19 + 3 unequal charges on the sphere S⁴ with the Gaussian core exp(−3r²)

22 classical particles lie on the unit sphere in ℝ⁵: 19 of kind A with charge q = 1 and 3 of kind B with charge q = 4. A pair at chord distance r has the energy qq′ times exp(−3r²). Enclose the lowest total energy E₀.

Bounds are rounded outwards (lower ones down, upper ones up). Unless stated otherwise, gaps come from the printed bounds.

With t = x·y = 1 − r²/2, two unit charges have f(t) = exp(6t − 6). The zonal polynomials of S⁴ are P₁ = t, P₂ = (5t² − 1)/4, P₃ = (7t³ − 3t)/4, P₄ = (21t⁴ − 14t² + 1)/8, … By the addition theorem, Σ_ij z_i z_j P_k(t_ij) ≥ 0 for any weights z.

First take z = q. Then any h = Σ c_k P_k ≤ f with c₁, c₂, … ≥ 0 gives E₀ ≥ [961c₀ − 67h(1)]/2, as Σq = 31 and Σq² = 67. That is the Delsarte–Yudin problem for M = 961/67 ≈ 14.343 equal particles. If their low multipoles vanished, a particle's partners would have Σ t^j = M⟨t^j⟩ − 1, with the uniform average ⟨t^j⟩, that is −1, 1.8687, −1, 0.2294, … The best h of degree m touches f at the nodes t of their Gauss or Radau rule, with weights w, and proves 33.5 Σ w f. The table uses the unrounded t and w.
m | t (w) | f(t) | lower bound
1 | −0.075 (13.34) | 0.001581 | 0.70
2 | −1 (1.81), 0.070 (11.53) | 6.144×10⁻⁶, 0.003781 | 1.46
3 | −0.642 (3.94), 0.162 (9.41) | 5.274×10⁻⁵, 0.006562 | 2.07

A single h touches f at the same t for all pairs, whatever their charges. Instead give pairs of the kinds a and b their own h_ab = c_ab + Σ G_k[a, b] P_k ≤ f. If the matrices G_k are positive semidefinite, each multipole term T_k = ½ Σ_ij q_i q_j G_k[a_i, a_j] P_k(t_ij) is nonnegative, and E is a constant plus Σ_pairs qq′(f − h_ab) + Σ T_k. A certificate of degree 4, checked in interval arithmetic, is
h_AA = 0.020716 + 0.06831 P₁ + 0.09451 P₂ + 0.07404 P₃ + 0.02713 P₄
h_AB = 0.012364 + 0.03737 P₁ + 0.04285 P₂ + 0.02303 P₃ + 0.00074 P₄
h_BB = 0.007332 + 0.02045 P₁ + 0.01943 P₂ + 0.00717 P₃ + 0.00003 P₄
The G_k pass an exact positivity test, with determinants 4.2×10⁻⁷, 2.1×10⁻⁷, 4.9×10⁻⁷, 2.7×10⁻⁷. The constant is qq′c_ab for each pair, less ½q² Σ_k G_k[a, a] for each particle:
E₀ ≥ 171 × 0.020716 + 228 × 0.012364 + 48 × 0.007332 − 9.5 × 0.26399 − 24 × 0.04708 = 3.075539.

Semidefinite programs give the best certificates. The middle columns are the dual optimum's nearest shell with at least 0.05 partners, as t (partners), and are uncertified.
degree | A around A | A around B | B around B | lower bound | seconds
1 | −0.017 (18) | −0.091 (19) | −0.165 (2) | 0.75 | 0.05
2 | 0.164 (15.3) | 0.048 (16.13) | −0.067 (2) | 1.68 | 0.06
4 | 0.353 (9.82) | 0.172 (12.19) | 0.005 (2) | 3.077 | 0.1
5 | 0.353 (9.82) | 0.172 (12.19) | 0.005 (2) | 3.077 | 0.1
9 | 0.353 (9.82) | 0.172 (12.19) | 0.005 (2) | 3.077 | 0.2
16 | 0.353 (9.82) | 0.172 (12.19) | 0.005 (2) | 3.077 | 0.4

The best of 800 numerical descents has its nearest pairs in these ranges (up to four in a row).
pairs | t (partners) | energy of all such pairs
A around A | 0.48 to 0.27 (8.53), 0.19 to 0.15 (0.95), 0.08 to 0.01 (0.53), −0.05 (0.32) | 1.992
A around B | 0.24 to 0.15 (11), −0.48 to −0.55 (6), −0.67 (1), −0.8 (1) | 1.060
B around B | 0.08 (2) | 0.187
So 3.077 ≤ E₀ ≤ 3.239. Relative to the upper bound, the gap is 36% with a single h of degree 3, and with matrices 77% at degree 1, 48% at 2, 5.0% at 4, 5.0% at 5, 5.0% at 9 and 5.0% at 16.

From unrounded values, the last gap comes from f − h on AA pairs (57%), f − h on AB pairs (21%), T₄ (8%), T₂ (6%) and other terms, each no larger (8% in all). In the degree-16 certificate, the top eigenvectors of G₁, G₂, …, times the charges, weight a B 2.19, 1.81, 1.24, 0.11 times as much as an A, against the charge ratio 4.